Hydrogen in a hard sphere with a trigonal field

In atomic units and without spin, H = ½p² − 1/r + 0.003(x³ − 3xy²) in the continuum ball r < 6, with ψ = 0 at its wall. Enclose E, the lowest level with L_z ≡ 0 mod 3, odd parity in y and odd parity in z. Levels are counted within that sector.

Bounds are rounded outwards (lower ones and floors down, upper ones up). Gaps come from the printed numbers.

Split off U = 0.003(x³ − 3xy²), which is at least −0.648 in the ball. The rest separates, and local energies bound its first levels:
level | orbital (m) | at least | with U = −0.648
1 | 5g (3) | 0.6875 | 0.0395
2 | 7i (3) | 1.3092 | 0.6612
3 | 6g (3) | 1.6100 | 0.9620
4 | 8k (6) | 1.6669 | 1.0189
5 | 9l (3) | 2.0562 | 1.4082

Try f = r⁴(6 − r)Y(4, 3), where Y(ℓ, m) are normalized spherical harmonics with Condon–Shortley signs, taken real and going as sin mφ.
  (x³ − 3xy²)Y(4, 3) = r³[−(4√143/143)Y(7, 6)], and ⟨r³⟩ = 3861/35.
With ⟨½p²⟩ = 13/12 and ⟨1/r⟩ = 13/60, E ≤ 13/12 − 13/60 ≤ 0.8667, and the variance is 0.7085. Temple's bound E ≥ ⟨H⟩ − variance/(ρ − ⟨H⟩) needs a floor ρ under level 2 but above ⟨H⟩, and 0.6612 is too low.

To raise it, replace U by sU − 0.648(1 − s), so that every level rises with s. A floor ρ for one level then stays valid at larger s. There, each negative root of (H − ρ)v = μ(H − ρ)²v in a basis gives a floor ρ + 1/μ for one of the levels below (Lehmann). With 123 polynomials, and each s chosen beforehand from their Ritz values:
s | floor used | new floors, from level 1 | seconds, given the matrices
0.55 | 1.4082 for level 5 | 0.3934, 1.0137, 1.3048, 1.3888 | 0.006
0.65 | 1.3888 for level 4 | 0.4572, 1.0769, 1.3653 | 0.007
1 | 1.3653 for level 3 | 0.6792, 1.2961 | 0.007
With ρ = 1.2961 as the floor for level 2, the single function f gives E ≥ 0.86667 − 0.7085/0.4294 ≥ −0.8. Four orthogonal functions, each normalized, do better:
function | row of H | row of H² | coefficient
r⁴(6 − r)Y(4, 3) | 0.86667, 0.52063, −0.11776, 0 | 1.45965, 3.26719, −0.40786, −0.23154 | 30
r⁴(6 − r)(r − 33/7)Y(4, 3) | 0.52063, 2.23737, −0.07145, −0.08661 | 3.26719, 11.66164, −0.52776, −0.85713 | −8
r⁷(6 − r)Y(7, 6) | −0.11776, −0.07145, 2.17708, 1.20539 | −0.40786, −0.52776, 8.76531, 17.14873 | 3
r⁷(6 − r)(r − 51/10)Y(7, 6) | 0, −0.08661, 1.20539, 4.69383 | −0.23154, −0.85713, 17.14873, 54.56391 | −1
That mixture has ⟨H⟩ ≈ 671.19453/974 ≈ 0.689111, ⟨H²⟩ ≈ 474.43408/974 ≈ 0.487099 and variance 0.012225, so 0.668 ≤ E ≤ 0.690.

Lehmann's lower bound is Temple's for the best mixture. Here it and Ritz's upper bound use polynomials in r, x, y and z that vanish at the wall, and Δ ≈ 0.617 is the distance to level 2.
degree | functions | Lehmann from 1.2961 | Ritz | gap/Δ | seconds, given the matrices
5 | 1 | −0.8 | 0.9 | 2.8 | 0.004
6 | 2 | 0.662 | 0.692 | 0.049 | 0.003
7 | 4 | 0.673 | 0.688 | 0.024 | 0.003
8 | 7 | 0.6750 | 0.6826 | 0.012 | 0.004
9 | 11 | 0.67851 | 0.67942 | 0.0015 | 0.004
11 | 23 | 0.67914 | 0.67926 | 1.9e-4 | 0.004
13 | 41 | 0.6792288 | 0.6792300 | 1.9e-6 | 0.006
15 | 67 | 0.67922963 | 0.67922975 | 1.9e-7 | 0.007
The first floor, 0.6612, is below E itself.

The best function has ⟨x³ − 3xy²⟩ ≈ −5.58 (f has 0), and its largest weights are 0.9915 on Y(4, 3), 0.0084 on Y(7, 6), 6.9e-5 on Y(6, 3), 2.8e-5 on Y(10, 9) and 1.3e-6 on Y(8, 3) (uncertified).

Scaling the applied field:
factor | steps in s | level 2's floor before | after | lower | upper
0.1 | 1 | 1.2444 | 1.3091 | 0.687448 | 0.687449
0.3 | 1 | 1.1148 | 1.3081 | 0.686789 | 0.686790
0.7 | 3 | 0.8556 | 1.3028 | 0.683481 | 0.683483
1 | 3 | 0.6612 | 1.2961 | 0.679229 | 0.679230
1.3 | 3 | 0.4668 | 1.2870 | 0.673413 | 0.673415